Bounds along a uniform stretch of FB¹²⁺

Two electrons move in the continuum around fixed nuclei: F and B are a distance R apart. In atomic units Ĥ = h₁ + h₂ + 1/r₁₂ + 45/R, with h = −∇²/2 − 9/r_F − 5/r_B, and the last term of Ĥ is the Coulomb energy among the centres. The point group is C∞v, of whose rotations about the z axis only multiples of 45° are used to sort the states. Enclose the lowest singlet and triplet at R = 0.3, 0.5 and 1, and the two-electron levels between those sizes.

Bounds are rounded outwards (lower ones down, upper ones up), with a²L rounded down and the tangents' coefficients up. Gaps come from the printed numbers.

Certified lower bounds on the lowest few levels of h are:

R | 1σ | 2σ | 3σ | 1π
0.3 | −58.134 | −30.813 | −18.237 | −21.096
0.5 | −50.709 | −29.077 | −16.188 | −18.610
1 | −45.544 | −21.883 | −15.523 | −14.990

The electrons' repulsion is positive, so filling those levels gives a lower bound, called bare. Bazley's bound restores part of the repulsion, by the Cauchy–Schwarz inequality 1/r₁₂ ≥ (Q r₁₂ Q)⁻¹ on a set Q of orbital pairs. Correlated Gaussians give the upper bound. If that lies below Bazley's bound ρ on the next level of the same symmetry (or a later one, if several are treated together), their residual, weighted by the inverse kinetic energy, gives a third lower bound (Temple and Lehmann). The lowest singlet has no node and so is totally symmetric, while for other spins the lower bounds are taken over every symmetry and Gaussians are tried in the likeliest. The leading configurations' weights are uncertified. These first tables omit the Coulomb energy among the centres, and give in brackets the gap to the upper bound as a share of the trial function's mean electron repulsion W.

R | lowest singlet found | W | bare | Bazley | ρ | best enclosure
0.3 | ¹Σ⁺ (1σ)² over 99% | 5.222 | −116.268 | −111.362 (9.0%) | −85.3 | [−110.8923990, −110.8923619] (0.00071%)
0.5 | ¹Σ⁺ (1σ)² over 99% | 5.204 | −101.418 | −96.567 (10%) | −77.35 | [−96.030775, −96.030600] (0.0034%)
1 | ¹Σ⁺ (1σ)² over 99% | 5.308 | −91.088 | −86.203 (12%) | −66.31 | [−85.5539170, −85.5538895] (0.00052%)

R | lowest triplet found | W | bare | Bazley | ρ | best enclosure
0.3 | ³Σ⁺ 1σ 2σ over 99% | 2.703 | −88.947 | −86.260 (1.9%) | −74.44 | [−86.208854, −86.208418] (0.016%)
0.5 | ³Σ⁺ 1σ 2σ over 99% | 2.058 | −79.786 | −77.730 (1.8%) | −65.06 | [−77.692488, −77.692242] (0.012%)
1 | ³Σ⁺ 1σ 2σ over 99% | 1.094 | −67.427 | −66.321 (4.6%) | −59.29 | [−66.271048, −66.270753] (0.027%)

R | triplet − singlet with Bazley's bounds | with the best
0.3 | [24.6323619, 25.153582] | [24.6835079, 24.6839810]
0.5 | [18.300600, 18.874758] | [18.338112, 18.338533]
1 | [19.2328895, 19.932247] | [19.2828415, 19.2831640]

Scaling lengths by R turns R²Ĥ into a kinetic energy plus R times a fixed potential, so for the total energy R²E is concave. At each size a, adding the centres' unrounded energy gives totals L ≤ E ≤ U. Chords of a²L bound R²E from below, and the trial function, of kinetic energy T, gives the tangent a²T + a(U − T)R from above. U is raised by 0.0001, which covers the rounding of T for R ≥ a/2.

a | singlet [L, U] | T | a²L | tangent | halfway to the next size
0.3 | [39.1076, 39.1078] | 75.1163 | 3.5196 | 6.7605 − 10.8025R | E(0.4) ∈ [6.2, 15.3]
0.5 | [−6.0308, −6.0305] | 74.0066 | −1.5077 | 18.5017 − 40.0185R | E(0.75) ∈ [−38, −20]
1 | [−40.5540, −40.5537] | 75.4590 | −40.5540 | 75.4590 − 116.0127R | —

a | triplet [L, U] | T | a²L | tangent | halfway to the next size
0.3 | [63.7911, 63.7917] | 70.7522 | 5.7411 | 6.3677 − 2.0881R | E(0.4) ∈ [27.5, 34.2]
0.5 | [12.3075, 12.3079] | 60.0193 | 3.0768 | 15.0049 − 23.8557R | E(0.75) ∈ [−17, −5]
1 | [−21.2711, −21.2706] | 52.6342 | −21.2711 | 52.6342 − 73.9048R | —